Magnetization curves of an Ising model on the hcp lattice, with J₁, J₁′, J₂, J₃ and J₄′

The infinite hcp lattice consists of the integer points (x, y, z) with x − y ≡ 0 mod 3 for even z and x − y ≡ 1 mod 3 for odd z, with metric R² = x² + xy + y² + 2z². Each site has a spin σ = ±1, and H = Σ J σᵢσⱼ, counting each pair once, with couplings labelled by symmetry class.

class | R² | example | pairs per site
1 | 3 | (0,0,0) to (1,1,0), Δz = 0 | 3
1′ | 3 | (0,0,0) to (1,0,1), Δz = ±1 | 3
2 | 6 | (0,0,0) to (0,2,1) | 3
3 | 8 | (0,0,0) to (0,0,2) | 1
4′ | 9 | (0,0,0) to (3,0,0), Δz = 0 | 3

Bound the least energy per site E₀ at each magnetization M from 0 to 1, for (J₁, J₁′, J₂, J₃, J₄′) = (−20, 9, −6, 11, 2), (6, 3, −2, −3, 2), (12, −2, 8, 12, 5), (6, 1, 3, −2, 1), (12, 4, 2, 1, −6), (8, 2, 1, −6, −7), (6, 7, 5, 3, −1) and (10, 4, 5, 1, −1).

With spatial averages M = ⟨σ⟩ and C = ⟨σᵢσⱼ⟩, the energy per site is E = 3J₁C₁ + 3J₁′C₁′ + 3J₂C₂ + J₃C₃ + 3J₄′C₄′. An inequality that holds in every state of a small cluster can be averaged over all the cluster's symmetry images. That makes it a linear constraint on these moments in any configuration, periodic or not. Below, a, b, c, … are the values on a cluster's sites, in order, and brackets give the classes of their pairs. Coexisting domains of two structures attain the chord between their points (M, E). Kanamori's method proves a chord to be E₀ by writing E minus the chord as a sum of nonnegative terms.

For (−20, 9, −6, 11, 2), E = −60C₁ + 27C₁′ − 18C₂ + 11C₃ + 6C₄′. A search of periodic cells suggests these structures, with moments (M, C₁, C₁′, C₂, C₃, C₄′):
I: σ = −1 only where z ≡ 0, 1 mod 4 (4-site cell); (0, 1, 0, 0, −1, 1); E = −65
II: σ = −1 only where z ≡ 0 mod 3 (6-site cell); (1/3, 1, −1/3, −1/3, −1/3, 1); E = −182/3
III: σ = +1 everywhere; (1, 1, 1, 1, 1, 1); E = −34

On the pair a (0,0,0), b (0,0,2) [in class 3], L₁ = ⟨(1−a)(1−b)⟩ = 1 − 2M + C₃ ≥ 0.
On the triangle a (0,0,0), b (3,0,0), c (1,1,0) [ac, bc in class 1; ab in 4′], ⟨(a+b−c)²⟩ = 3 − 4C₁ + 2C₄′ ≥ 1, as the sum is odd, so L₂ = 1 − 2C₁ + C₄′ ≥ 0.
On (0,0,0), (3,0,0), (1,0,1) [ac in 1′; bc in 2; ab in 4′], (a−b+c)² ≥ 1 gives L₃ = 1 + C₁′ − C₂ − C₄′ ≥ 0.
On (0,0,0), (1,0,1), (0,0,2) [ab, bc in 1′; ac in 3], (a+b+c)² ≥ 1 gives L₄ = 1 + 2C₁′ + C₃ ≥ 0.
Chord I–II is exact, as E − (13M − 65) = (13/2)L₁ + 24L₂ + 18L₃ + (9/2)L₄ + 12(1 − C₁) ≥ 0.
On (0,0,0), (1,0,1) [in class 1′], L₅ = ⟨(1−a)(1−b)⟩ = 1 − 2M + C₁′ ≥ 0.
Chord II–III is exact, as E − (40M − 74) = 11L₁ + 24L₂ + 18L₃ + 9L₅ + 12(1 − C₁) ≥ 0.

So in a field, with energy E − hM, M = 0 for 0 < h < 13, M = 1/3 for 13 < h < 40 and M = 1 for h > 40. A linear program at fixed M also bounds E₀, starting from the range that the one-site moment leaves each term alone (Fréchet's inequalities). The table gives its bound at the M of I and II as larger clusters are admitted, and the worst gap there, relative to the 65 by which I beats a random arrangement with the same M, which has E = 0.

M | 0 | 1/3 | gap
each term alone (Fréchet) | −122 | −278/3 | 88%
plus L on ≤ 3 sites | −65 | −182/3 | 0

For (6, 3, −2, −3, 2), E = 18C₁ + 9C₁′ − 6C₂ − 3C₃ + 6C₄′. The candidates are:
IV: σ = −1 only where x + y ≡ 0 mod 2 (4-site cell, B19 order); (0, −1/3, −1/3, 1, 1, −1/3); E = −20
V: σ = −1 only at (0,0,0), (0,2,1), with periods (0,0,2), (2,2,0), (−2,4,0) (8-site cell, D0₁₉ order); (1/2, 0, 0, 1, 1, 0); E = −9
III: M = 1, E = 24

On (0,0,0), (1,1,0), (0,2,1) [ab in 1; bc in 1′; ac in 2], (a+b−c)² ≥ 1 gives L₆ = 1 + C₁ − C₁′ − C₂ ≥ 0.
On the centred triangle a (0,0,0), b (3,0,0), c (1,1,0), d (0,3,0) [ac, bc, cd in 1; ab, ad, bd in 4′], ⟨(a+b+c+d−1)²⟩ = 5 − 8M + 6C₁ + 6C₄′ ≥ 1, so L₇ = 2 − 4M + 3C₁ + 3C₄′ ≥ 0.
On the regular tetrahedron a (2,−1,0), b (0,0,0), c (1,1,0), d (1,0,1) [ab, ac, bc in 1; ad, bd, cd in 1′], ⟨(a+b+c+d−1)²⟩ = 5 − 8M + 6C₁ + 6C₁′ ≥ 1, so L₈ = 2 − 4M + 3C₁ + 3C₁′ ≥ 0.
Chord IV–V is exact, as E − (22M − 20) = (9/2)L₃ + (3/2)L₆ + (7/2)L₇ + 2L₈ + 3(1 − C₃) ≥ 0.
On (0,0,0), (3,0,0) [in class 4′], L₉ = ⟨(1−a)(1−b)⟩ = 1 − 2M + C₄′ ≥ 0.
On (0,0,0), (1,1,0) [in class 1], L₁₀ = ⟨(1−a)(1−b)⟩ = 1 − 2M + C₁ ≥ 0.
Chord V–III is exact, as E − (66M − 42) = 15L₅ + 6L₆ + 6L₉ + 12L₁₀ + 3(1 − C₃) ≥ 0.
So M = 0 for 0 < h < 22, M = 1/2 for 22 < h < 66 and M = 1 for h > 66. At M = 0 the linear program's bound, with Fréchet's inequalities always kept, drops from −20 to −22 without L₆, −24 without L₇ and −26 without L₈. No other single L matters there.

For (12, −2, 8, 12, 5), E = 36C₁ − 6C₁′ + 24C₂ + 12C₃ + 15C₄′. The candidates are:
VI: σ = −1 only where x + y + z ≡ 0 mod 2 (4-site cell); (0, −1/3, 1/3, −1, 1, −1/3); E = −31
VII: σ = −1 only at (2,1,−1), (0,0,0), (1,1,0), (1,0,1), (0,3,2), (0,2,3), (1,3,3), (3,0,4), with periods (2,2,0), (−2,4,0), (0,0,6) (24-site cell); (1/3, −1/9, 2/9, −1/3, −1/3, −1/9); E = −19
VIII: σ = −1 only at (0,0,0), (1,0,1), with periods (1,1,2), (1,1,−2), (−2,4,0) (8-site cell); (1/2, 0, 1/3, 0, 0, 0); E = −2
III: M = 1, E = 81

On (0,0,0), (0,2,1) [in class 2], L₁₁ = ⟨(1−a)(1−b)⟩ = 1 − 2M + C₂ ≥ 0.
On (0,0,0), (0,2,1), (0,0,2) [ab, bc in 2; ac in 3], (a+b+c)² ≥ 1 gives L₁₂ = 1 + 2C₂ + C₃ ≥ 0.
On the rhombus a (2,−1,0), b (0,0,0), c (3,0,0), d (1,1,0) [ab, ac, ad, bd, cd in 1; bc in 4′], ⟨(a+b+c+d−1)²⟩ = 5 − 8M + 10C₁ + 2C₄′ ≥ 1, so L₁₃ = 2 − 4M + 5C₁ + C₄′ ≥ 0.
On the triangular bipyramid a (1,0,−1), b (2,−1,0), c (0,0,0), d (1,1,0), e (1,0,1) [bc, bd, cd in 1; ab, ac, ad, be, ce, de in 1′; ae in 3], ⟨(b+c+d−a−e)²⟩ = 5 + 6C₁ − 12C₁′ + 2C₃ ≥ 1, so L₁₄ = 2 + 3C₁ − 6C₁′ + C₃ ≥ 0.
Chord VI–VII is exact, as E − (36M − 31) = (7/2)L₇ + 2L₁₁ + 11L₁₂ + (9/2)L₁₃ + L₁₄ ≥ 0.
Chord VII–VIII is exact, as E − (102M − 53) = 11L₁ + (7/2)L₇ + 24L₁₁ + (9/2)L₁₃ + L₁₄ ≥ 0.
Chord VIII–III is exact, as E − (166M − 85) = 11L₁ + 15L₉ + 33L₁₀ + 24L₁₁ + L₁₄ ≥ 0.
So M = 0 for 0 < h < 36, M = 1/3 for 36 < h < 102, M = 1/2 for 102 < h < 166 and M = 1 for h > 166. At M = 0 the linear program's bound drops from −31 to −183/5 without L₇, −53 without L₁₂, −39 without L₁₃ and −35 without L₁₄. No other single L matters there.

For (6, 1, 3, −2, 1), E = 18C₁ + 3C₁′ + 9C₂ − 2C₃ + 3C₄′. The candidates are:
VI: M = 0, E = −17
IX: σ = −1 only where 4x − y ≡ 0, 1, 7, 12 mod 18 (12-site cell); (1/3, −1/9, 1/9, −1/3, 1, −1/9); E = −7
X: σ = −1 only at (0,0,0), (1,0,1), with periods (0,0,2), (2,2,0), (−2,4,0) (8-site cell); (1/2, 0, 1/3, 0, 1, 0); E = −1
XI: σ = −1 only where 4x − y ≡ 0, 7 mod 18 (12-site cell); (2/3, 1/3, 1/3, 1/3, 1, 1/3); E = 9
III: M = 1, E = 31

On the square a (0,0,0), b (1,1,0), c (−1,1,1), d (0,2,1) [ab, cd in 1; ac, bd in 1′; ad, bc in 2], ⟨(a+b+c+d−1)²⟩ = 5 − 8M + 4C₁ + 4C₁′ + 4C₂ ≥ 1, so L₁₅ = 1 − 2M + C₁ + C₁′ + C₂ ≥ 0.
Chord VI–IX is exact, as E − (30M − 17) = 6L₁₁ + 3L₁₃ + 3L₁₅ + 2(1 − C₃) ≥ 0.
On the regular octahedron a (0,0,0), b (1,1,0), c (−1,2,0), d (1,0,1), e (−1,1,1), f (0,2,1) [ab, ac, bc, de, df, ef in 1; ad, ae, bd, bf, ce, cf in 1′; af, be, cd in 2], ⟨(a+b+c+d+e+f−3)²⟩ = 15 − 36M + 12C₁ + 12C₁′ + 6C₂ ≥ 1, so L₁₆ = 7 − 18M + 6C₁ + 6C₁′ + 3C₂ ≥ 0.
Chord IX–X is exact, as E − (36M − 19) = (15/2)L₁₁ + 3L₁₃ + (1/2)L₁₆ + 2(1 − C₃) ≥ 0.
Chord X–XI is exact, as E − (60M − 31) = 3L₉ + 15L₁₀ + (15/2)L₁₁ + (1/2)L₁₆ + 2(1 − C₃) ≥ 0.
Chord XI–III is exact, as E − (66M − 35) = 3L₅ + 3L₉ + 18L₁₀ + 9L₁₁ + 2(1 − C₃) ≥ 0.
So M = 0 for 0 < h < 30, M = 1/3 for 30 < h < 36, M = 1/2 for 36 < h < 60, M = 2/3 for 60 < h < 66 and M = 1 for h > 66. At M = 0 the linear program's bound drops from −17 to −55/3 without L₁₃ and −19 without L₁₅. No other single L matters there.

For (12, 4, 2, 1, −6), E = 36C₁ + 12C₁′ + 6C₂ + C₃ − 18C₄′. The candidates are:
XII: σ = −1 only where 2x − z ≡ 0, 1, 2 mod 6 (6-site cell); (0, −1/3, −1/9, −1/9, −1/3, 1); E = −97/3
XIII: σ = −1 only where 3x + z ≡ 0, 1, 4, 5 mod 9 (18-site cell); (1/9, −1/3, −1/27, −1/27, −7/9, 1); E = −283/9
XIV: σ = −1 only where y + z ≡ 0 mod 3 (6-site cell); (1/3, −1/3, 1/9, 1/9, −1/3, 1); E = −85/3
XV: σ = −1 only where 2x − z ≡ 0 mod 6 (6-site cell); (2/3, 1/3, 1/3, 1/3, 1/3, 1); E = 1/3
III: M = 1, E = 37

On the sites of L₃, (b+c−a)² ≥ 1 gives L₁₇ = 1 − C₁′ + C₂ − C₄′ ≥ 0.
On (0,0,0), (1,1,0), (−1,2,0) [all pairs in class 1], (a+b+c)² ≥ 1 gives L₁₈ = 1 + 3C₁ ≥ 0.
On the sites of L₁₄, ⟨(a+b+c+d+e)²⟩ = 5 + 6C₁ + 12C₁′ + 2C₃ ≥ 1, so L₁₉ = 2 + 3C₁ + 6C₁′ + C₃ ≥ 0.
On the sites of L₁₆, ⟨(a+b+c+d+e+f−1)²⟩ = 7 − 12M + 12C₁ + 12C₁′ + 6C₂ ≥ 1, so L₂₀ = 1 − 2M + 2C₁ + 2C₁′ + C₂ ≥ 0.
Chord XII–XIII is exact, as E − (8M − 97/3) = 2L₁₇ + (25/3)L₁₈ + L₁₉ + 4L₂₀ + 16(1 − C₄′) ≥ 0.
Chord XIII–XIV is exact, as E − (14M − 33) = L₁ + 8L₁₈ + 6L₂₀ + 18(1 − C₄′) ≥ 0.
Chord XIV–XV is exact, as E − (86M − 57) = L₁ + 24L₁₀ + 2L₁₆ + 18(1 − C₄′) ≥ 0.
Chord XV–III is exact, as E − (110M − 73) = L₁ + 12L₅ + 36L₁₀ + 6L₁₁ + 18(1 − C₄′) ≥ 0.
So M = 0 for 0 < h < 8, M = 1/9 for 8 < h < 14, M = 1/3 for 14 < h < 86, M = 2/3 for 86 < h < 110 and M = 1 for h > 110.

For (8, 2, 1, −6, −7), E = 24C₁ + 6C₁′ + 3C₂ − 6C₃ − 21C₄′. The candidates are:
XVI: σ = −1 only where 2x + 3z ≡ 0, 1, 3 mod 6 (6-site cell); (0, −1/3, −1/9, −1/9, 1, 1); E = −36
XVII: σ = −1 only where y ≡ 0 mod 3 (6-site cell); (1/3, −1/3, 1/9, 1/9, 1, 1); E = −34
XVIII: σ = −1 only where 2x + 3z ≡ 1 mod 6 (6-site cell); (2/3, 1/3, 1/3, 1/3, 1, 1); E = −16
III: M = 1, E = 6

Chord XVI–XVII is exact, as E − (6M − 36) = 6L₁₈ + 3L₂₀ + 6(1 − C₃) + 21(1 − C₄′) ≥ 0.
Chord XVII–XVIII is exact, as E − (54M − 52) = 18L₁₀ + L₁₆ + 6(1 − C₃) + 21(1 − C₄′) ≥ 0.
Chord XVIII–III is exact, as E − (66M − 60) = 6L₅ + 24L₁₀ + 3L₁₁ + 6(1 − C₃) + 21(1 − C₄′) ≥ 0.
So M = 0 for 0 < h < 6, M = 1/3 for 6 < h < 54, M = 2/3 for 54 < h < 66 and M = 1 for h > 66. At M = 0 the linear program's bound drops from −36 to −204/5 without L₁₈ and −38 without L₂₀. No other single L matters there.

For (6, 7, 5, 3, −1), E = 18C₁ + 21C₁′ + 15C₂ + 3C₃ − 3C₄′. The candidates are:
XIX: σ = −1 only where z ≡ 1 mod 2 (2-site cell); (0, 1, −1, −1, 1, 1); E = −18
XX: σ = −1 only where 2x − z ≡ 1, 3 mod 6 (6-site cell); (1/3, 1/3, −1/3, −1/3, 1/3, 1); E = −8
XXI: σ = −1 only where 4x + 3z ≡ 0, 2, 4 mod 12 (12-site cell); (1/2, 1/3, 0, 0, 0, 1); E = 3
XV: M = 2/3, E = 16
III: M = 1, E = 54

On the tetrahedron a (0,0,0), b (1,0,1), c (0,2,1), d (0,0,2) [bc in 1; ab, bd in 1′; ac, cd in 2; ad in 3], ⟨(a+b+c+d−1)²⟩ = 5 − 8M + 2C₁ + 4C₁′ + 4C₂ + 2C₃ ≥ 1, so L₂₁ = 2 − 4M + C₁ + 2C₁′ + 2C₂ + C₃ ≥ 0.
Chord XIX–XX is exact, as E − (30M − 18) = (3/2)L₁₁ + (15/2)L₂₀ + 3L₂₁ + 3(1 − C₄′) ≥ 0.
On a (0,0,0), b (1,0,1), c (−1,1,1), d (0,2,1), e (0,0,2) [bc, bd, cd in 1; ab, ac, be, ce in 1′; ad, de in 2; ae in 3], ⟨(a+b+c+d+e−2)²⟩ = 9 − 20M + 6C₁ + 8C₁′ + 4C₂ + 2C₃ ≥ 1, so L₂₂ = 4 − 10M + 3C₁ + 4C₁′ + 2C₂ + C₃ ≥ 0.
Chord XX–XXI is exact, as E − (66M − 30) = (9/2)L₁₁ + (3/2)L₁₆ + 3L₂₂ + 3(1 − C₄′) ≥ 0.
Chord XXI–XV is exact, as E − (78M − 36) = 3L₁ + 3L₃ + 9L₁₁ + 3L₁₆ ≥ 0.
Chord XV–III is exact, as E − (114M − 60) = 3L₁ + 3L₃ + 18L₅ + 18L₁₀ + 18L₁₁ ≥ 0.
So M = 0 for 0 < h < 30, M = 1/3 for 30 < h < 66, M = 1/2 for 66 < h < 78, M = 2/3 for 78 < h < 114 and M = 1 for h > 114. At M = 0 the linear program's bound drops from −18 to −19 without L₂₀. No other single L matters there.

For (10, 4, 5, 1, −1), E = 30C₁ + 12C₁′ + 15C₂ + C₃ − 3C₄′. The candidates are:
VI: M = 0, E = −19
XIV: M = 1/3, E = −31/3
XV: M = 2/3, E = 49/3
III: M = 1, E = 55

Chord VI–XIV is exact, as E − (26M − 19) = L₁₃ + L₁₄ + 4L₁₇ + 11L₂₀ ≥ 0.
On a (1,0,−1), b (1,−2,0), c (2,−1,0), d (0,0,0), e (3,0,0), f (1,1,0), g (−1,2,0), k (1,0,1), add these lines, whose means follow the arrows:
  −(a + b + c + d + e + f + g + k) → −8M
  cd + cf + df → 3C₁
  −(ac + ad + af + ck + dk + fk) → −6C₁′
  ab + ae + ag + bk + ek + gk → 6C₂
  ak → C₃
  −(bf + cg + de) → −3C₄′
Over 2⁸ states the least sum is −7, so L₂₃ = 7 − 8M + 3C₁ − 6C₁′ + 6C₂ + C₃ − 3C₄′ ≥ 0.
Chord XIV–XV is exact, as E − (80M − 37) = 9L₁₀ + 3L₁₆ + L₂₃ ≥ 0.
Chord XV–III is exact, as E − (116M − 61) = L₁ + 3L₃ + 9L₅ + 30L₁₀ + 18L₁₁ ≥ 0.
So M = 0 for 0 < h < 26, M = 1/3 for 26 < h < 80, M = 2/3 for 80 < h < 116 and M = 1 for h > 116. At M = 0 the linear program's bound drops from −19 to −43/2 without L₂₀. No other single L matters there.

The searches whose results were kept took 0.2 s, with candidate clusters and inequalities already listed.